Grand potential of free fermions on a three-dimensional net with coordination 6 at T = 1

The infinite net has sites A, B and C in each cell (r₁,r₂,r₃). The bonds are A–A(0,0,1), A–B, A–B(−1,0,0), A–C, A–C(0,−1,0), B–B(0,0,1), B–C, B–C(0,−1,0), C–C(0,0,1) and their translates, where a bare letter means cell 0. Spinless fermions hop with the one-particle matrix h, whose elements are −1 on every bond, with site energies −1 measured from the chemical potential. With Boltzmann's constant 1, bound W = −1/2 − T ln 2 − Ω, where Ω is the grand potential per site.

Bounds are rounded outwards (lower ones down, upper ones up), and the gaps between them come from the printed numbers.

Over h's eigenvalues ε, Ω = ⟨ε⟩/2 − T⟨ln 2cosh(ε/2T)⟩. So W is the mean of g(x) = ln cosh((1/2)√x) over the spectrum of x = h². As a sum of T ln(1 + x/ν²) over Matsubara frequencies ν, g has derivatives of alternating sign. The largest absolute row sum of h is 7, so x ≤ 49.

Summing the squares in a row of hᵏ gives the diagonal of h²ᵏ.
At A and B, h²: 7×1² = 7; h⁴: 7² + 4² + 2×3² + 11×2² + 10×1² = 137; h⁶: 23² + 22² + 2×20² + 2×18² + 16² + 2×12² + 4×9² + 2×6² + 6×5² + 2×4² + 26×3² + 4×2² + 10×1² = 3843.
At C, h²: 7×1² = 7; h⁴: 7² + 4×3² + 12×2² + 6×1² = 139; h⁶: 23² + 4×20² + 2×18² + 8×9² + 2×8² + 4×6² + 4×4² + 18×3² + 6×2² + 10×1² = 3957; h⁸: 139² + 4×93² + 2×80² + 8×68² + 2×64² + 6×34² + 4×32² + 8×18² + 8×16² + 10×12² + 16×8² + 12×6² + 28×4² + 4×3² + 10×1² = 130963.

For k = 0, 1, …, the moments mₖ = ⟨xᵏ⟩ begin 1, 7, 413/3, 3881, 127647, 4554357, 513420995/3, 20021795465/3. The means of (49 − x)xᵏ begin 42, 616/3, 8594/3, 62522, 1700346, 156069484/3.

A Gauss, Radau or Lobatto rule replaces the spectrum by a few weighted nodes with the same moments up to order K, fixing none, one or both ends of x's range as nodes. The others are the roots of a polynomial that is orthogonal under the weight which vanishes at those ends. The rule integrates a Hermite interpolant of g, whose remainder has one sign, so rules with a node at 0 give lower bounds and the others upper bounds.
K = 1: Lobatto gives (6/7) g(0) + (1/7) g(49), so W ≥ 0.401.
   Gauss gives g(7), so W ≤ 0.699.
K = 2: Radau gives (38/59) g(0) + (21/59) g(59/3), so W ≥ 0.546.
   Radau gives (378/397) g(44/9) + (19/397) g(49) ≈ 0.4917 + 0.1344, so W ≤ 0.627.
K = 3: Lobatto gives 0.5568 g(0) + 0.4199 g(4297/308) + 0.02330 g(49) ≈ 0 + 0.503 + 0.065, so W ≥ 0.568.
   Gauss, from the roots of 399x² − 13128x + 36967, gives 0.8542 g(3.110) + 0.145795 g(29.7924) ≈ 0.2963 + 0.2975, so W ≤ 0.594.
K = 4: Radau, from the roots of 36967x² − 1616601x + 11297592, gives 0.4488 g(0) + 0.46793 g(8.7321) + 0.08326 g(35.00) ≈ 0 + 0.39078 + 0.18880, so W ≥ 0.5795.
   Radau, from the roots of 175847x² − 4584853x + 10420955, gives 0.80162 g(2.5156) + 0.18619 g(23.557) + 0.01219 g(49) ≈ 0.22938 + 0.32423 + 0.03423, so W ≤ 0.5879.
K = 5: Lobatto, from the roots of x² − 36.712x + 207.69, gives 0.397909 g(0) + 0.485248 g(6.9871) + 0.109766 g(29.725) + 0.00707680 g(49) ≈ 0 + 0.3383 + 0.2236 + 0.0199, so W ≥ 0.5818.
   Gauss, from the roots of 7605763x³ − 427361331x² + 5442049512x − 8778902886, gives 0.72055 g(1.8820) + 0.2270 g(16.02) + 0.05243 g(38.29) ≈ 0.15768 + 0.30105 + 0.12598, so W ≤ 0.5848.

Gaps are relative to the last row's midpoint, W ≈ 0.583, and some odd K are skipped.
K | W ≥ | W ≤ | gap/W
6 | 0.5828 | 0.5839 | 0.19%
7 | 0.58308 | 0.58347 | 0.067%
8 | 0.58321 | 0.58337 | 0.027%
10 | 0.583281 | 0.583303 | 0.0038%
12 | 0.5832899 | 0.5832931 | 0.00055%
14 | 0.58329119 | 0.58329167 | 8.2×10⁻⁵%
These rules and 14 exact moments took 0.4 s. The high-temperature series begins 7/8 − 413/576 + 3881/2880 − 241111/71680 ≈ −1.858, with growing terms from the second on. Over a range of T, K = 8 gives:
T | W ≥ | W ≤
4 | 0.208688 | 0.208689
2 | 0.374450 | 0.374451
1 | 0.58321 | 0.58337
1/2 | 0.7699 | 0.7753
1/4 | 0.888 | 0.916

The derivatives of ½√x tanh(√x/2T) and of √x alternate too. At K = 14, the first gives the energy −1.3858355 ≤ ⟨H − μN⟩ ≤ −1.3858292 per site, hence for the entropy s = (⟨H − μN⟩ − Ω)/T, 0.3906028 ≤ s ≤ 0.3906097. The second gives −1.573 ≤ Ω ≤ −1.542 at T = 0.